Temple and Schur bounds for Mn₅ as a four-armed star

All 5 sites are Mn³⁺ (s = 2). H = Σ J Sᵢ·Sⱼ over 4 bonds (model values, cm⁻¹):
J = 25 on 1–2
J = 20 on 1–3, 1–4
J = 15 on 1–5
Bound E(S), the lowest energy of total spin S, and find the ground state's spin.

Bounds are rounded outwards (lower ones down, upper ones up), and the terms of Schur's sum are rounded up. Errors and differences come from the printed numbers.

With S(…) summing spins, H is H₀ = 20 S₁·S(2,3,4,5) plus V = 5 S₁·S₂ − 5 S₁·S₅. If S(2,5), S(2,4,5) and S(2,3,4,5) have spins a, b and c, H₀ has Kambe's levels ε = −10 c(c+1) + 10 S(S+1) − 60. Piece by piece,
  5 S₁·S₂ ≥ −5×2×(2 + 1) = −30
  −5 S₁·S₅ ≥ −5×2×2 = −20
So V ≥ −30 − 20 = −50.

By Weyl, a sector's nth level is at least its nth ε − 50; ρ is this bound for n = 2. Its first Kambe state has ⟨H⟩ = η ≥ E, where each bond of V adds J × projection factors × the dot product of the groups it joins. V's squared elements w to other states follow from 6j symbols, and only nonzero ones are listed. Temple gives E ≥ η − Σw/(ρ − η) if η < ρ. The Schur complement gives E ≥ L if L < ρ and Σ w/(ε − 50 − L) ≤ η − L.

S = 6, 35 multiplets: (a, b, c) = (4, 6, 8) at ε = −360, (3, 5, 7) at −200, (4, 5, 7) at −200, (4, 6, 7) at −200, …
  η = −360 + 5×(1/4)×(−18) − 5×(1/4)×(−18) = −360, and ρ = −250.
  To (3, 5, 7) at −200: w = (5 + 5)²×17/10 = 170
  Temple: E ≥ −360 − 170/110 ≥ −361.55.
  Schur: L = −361.53 works, as 170/111.53 ≤ 1.5243 ≤ 1.53.

S = 5, 51 multiplets: (a, b, c) = (3, 5, 7) at ε = −320, (4, 5, 7) at −320, (4, 6, 7) at −320, (2, 4, 6) at −180, …
  η = −320 + 5×(3/14)×(−16) − 5×(3/14)×(−16) = −320. The lowest ε is degenerate, so Weyl's E ≥ −370 stands.

S = 4, 64 multiplets: (a, b, c) = (2, 4, 6) at ε = −280, (3, 4, 6) at −280, (4, 4, 6) at −280, (3, 5, 6) at −280, …
  η = −280 + 5×(1/6)×(−14) − 5×(1/6)×(−14) = −280. The lowest ε is degenerate, so Weyl's E ≥ −330 stands.

Diagonalization certifies −361.06760 ≤ E(6) ≤ −361.06759. Errors from that upper end, relative to η − E ≈ −360 + 361.06759 = 1.06759, with Schur and Ritz keeping the lowest Kambe states exactly:
  Weyl: ≥ −410 (4583%)
  Temple: ≥ −361.55 (45%)
  1 state: ≥ −361.53 (43%), ≤ −360 (100%)
  4 states: ≥ −361.0698 (0.21%), ≤ −361.056 (1.1%)
  10 states: ≥ −361.06761 (<0.01%), ≤ −361.06752 (<0.01%)
With the true second level, about −207.14, in place of ρ, Temple's formula would give −360 − 170/152.86 ≈ −361.112, an error of 4.2%.

For other spins Weyl gives E(3) ≥ −290 from (1, 3, 5), E(7) ≥ −270 from (4, 6, 8), E(2) ≥ −250 from (0, 2, 4), and no less for the rest. That leaves S = 5 and 6 open. With every sector diagonalized, E(6) ≤ −361.06759 and any other spin has E ≥ −329.617, so 6 is lowest, by at least 31.45059 cm⁻¹.